Certified correlations of the spin-½ Heisenberg ladder with second-neighbour leg bonds

Each cell n ∈ ℤ has spins aₙ and bₙ of length ½ (ħ = 1), and

H = Σₙ [aₙ·aₙ₊₁ + bₙ·bₙ₊₁ + aₙ·bₙ + aₙ·aₙ₊₂ + bₙ·bₙ₊₂].

Bound the mean of O = aₙ·aₙ₊₁, averaged over n, in every ground state, and then other correlations.

Bounds are rounded outwards (lower ones down, upper ones up). Widths come from the printed bounds.

The spectrum of O runs from −0.75 to 0.25. A matrix-product state of bond dimension χ = 48 has energy at most U = −1.2364 per cell. A ground state of H is a trial state for H + tΣₙO, so if that operator's energy is at least L(t), then t⟨O⟩ ≥ L(t) − U.

For t = 2, that operator is the sum of the translates of

K = 1.5 a₁·a₂ + 1.5 a₂·a₃ + 0.5 b₁·b₂ + 0.5 b₂·b₃ + 0.47 a₁·b₁ + 0.06 a₂·b₂ + 0.47 a₃·b₃ + a₁·a₃ + b₁·b₃.

The sectors of K begin at −2.0375 for total spin 0, −2.0385 for 1, −0.615 for 2 and 1.75 for 3. So ⟨O⟩ ≥ (−2.039 + 1.2364)/2 ≥ −0.402.

For t = −2, take

K = −0.5 a₁·a₂ − 0.5 a₂·a₃ + 0.5 b₁·b₂ + 0.5 b₂·b₃ + 0.5 a₁·b₁ + 0.5 a₃·b₃ + a₁·a₃ + b₁·b₃.

The sectors of K begin at −1.616 for total spin 0, −1.6301 for 1, −0.854 for 2 and 0.75 for 3. So ⟨O⟩ ≤ (−1.631 + 1.2364)/(−2) ≤ 0.198.

Averaged over translations, any state's density matrix on the consecutive sites b₁, a₂, b₂, a₃, b₃, a₄, b₄, a₅, b₅, a₆ (written b₁…a₆) has equal marginals on its first and last eight spins. Minimizing the energy over all such matrices, at round values of t picked with hindsight from the optimization below, gives:

t | L(t) | ⟨O⟩
−5 | −1.386 | ≤ 0.030
−2 | −1.251 | ≤ 0.008
−1 | −1.259 | ≤ 0.023
0.5 | −1.353 | ≥ −0.234
1 | −1.437 | ≥ −0.201
2 | −1.784 | ≥ −0.274

With t optimized for each side, and shown rounded, the interval closes as follows. Each row rests on separate certificates, which are not printed. Widths are fractions of the operator's spectral range.

best cluster tried of each length, by L(0) | L(0) | best t (lower, upper) | ⟨O⟩ | width | time
a₁…b₃ | −1.636 | 1.719, −5.45 | −0.379 to 0.087 | 47% | 0.05 s
a₁…a₄ | −1.618 | 1.19, −5.2 | −0.327 to 0.074 | 40% | 0.07 s
a₁…b₄ | −1.618 | 1.184, −5.36 | −0.326 to 0.072 | 40% | 0.1 s
a₁…a₅ | −1.389 | 1.1, −4.0 | −0.314 to 0.051 | 37% | 0.2 s
b₁…a₆ | −1.301 | 0.9604, −2.1 | −0.200 to 0.008 | 21% | 0.9 s

Without any U, b₁…a₆ allows −0.468 to 0.25; with U = −0.74999 (χ = 1), −0.468 to 0.128; with U = −0.939 (χ = 2), −0.420 to 0.089; with U = −1.076 (χ = 4), −0.327 to 0.059; with U = −1.171 (χ = 8), −0.258 to 0.033.

The same method bounds other means. The last two columns, from the density matrix that gives L(0) and from the trial state, are uncertified.

operator | spectral range | proved on b₁…a₆ | width | at L(0) | trial state
aₙ·aₙ₊₁ | 1 | −0.200 to 0.008 | 21% | −0.078 | −0.101
aₙ·bₙ | 1 | −0.602 to −0.213 | 39% | −0.428 | −0.478
aₙ·aₙ₊₂ | 1 | −0.462 to −0.173 | 29% | −0.358 | −0.278
bₙ·aₙ₊₁ | 1 | −0.121 to 0.171 | 29% | 0.039 | 0.068
bₙ·aₙ₊₂ | 1 | 0.063 to 0.25 | 19% | 0.214 | 0.178
bₙ·aₙ₊₃ | 1 | −0.286 to 0.089 | 38% | −0.074 | −0.086
aₙ·aₙ₊₃ | 1 | −0.083 to 0.232 | 32% | 0.110 | 0.090
bₙ·aₙ₊₄ | 1 | −0.460 to 0.121 | 58% | −0.251 | −0.079
aₙ·aₙ₊₄ | 1 | −0.139 to 0.25 | 39% | 0.181 | 0.078

The signs of ⟨aₙ·aₙ₊₁⟩, ⟨bₙ·aₙ₊₁⟩, ⟨bₙ·aₙ₊₃⟩, ⟨aₙ·aₙ₊₃⟩, ⟨bₙ·aₙ₊₄⟩ and ⟨aₙ·aₙ₊₄⟩ stay open.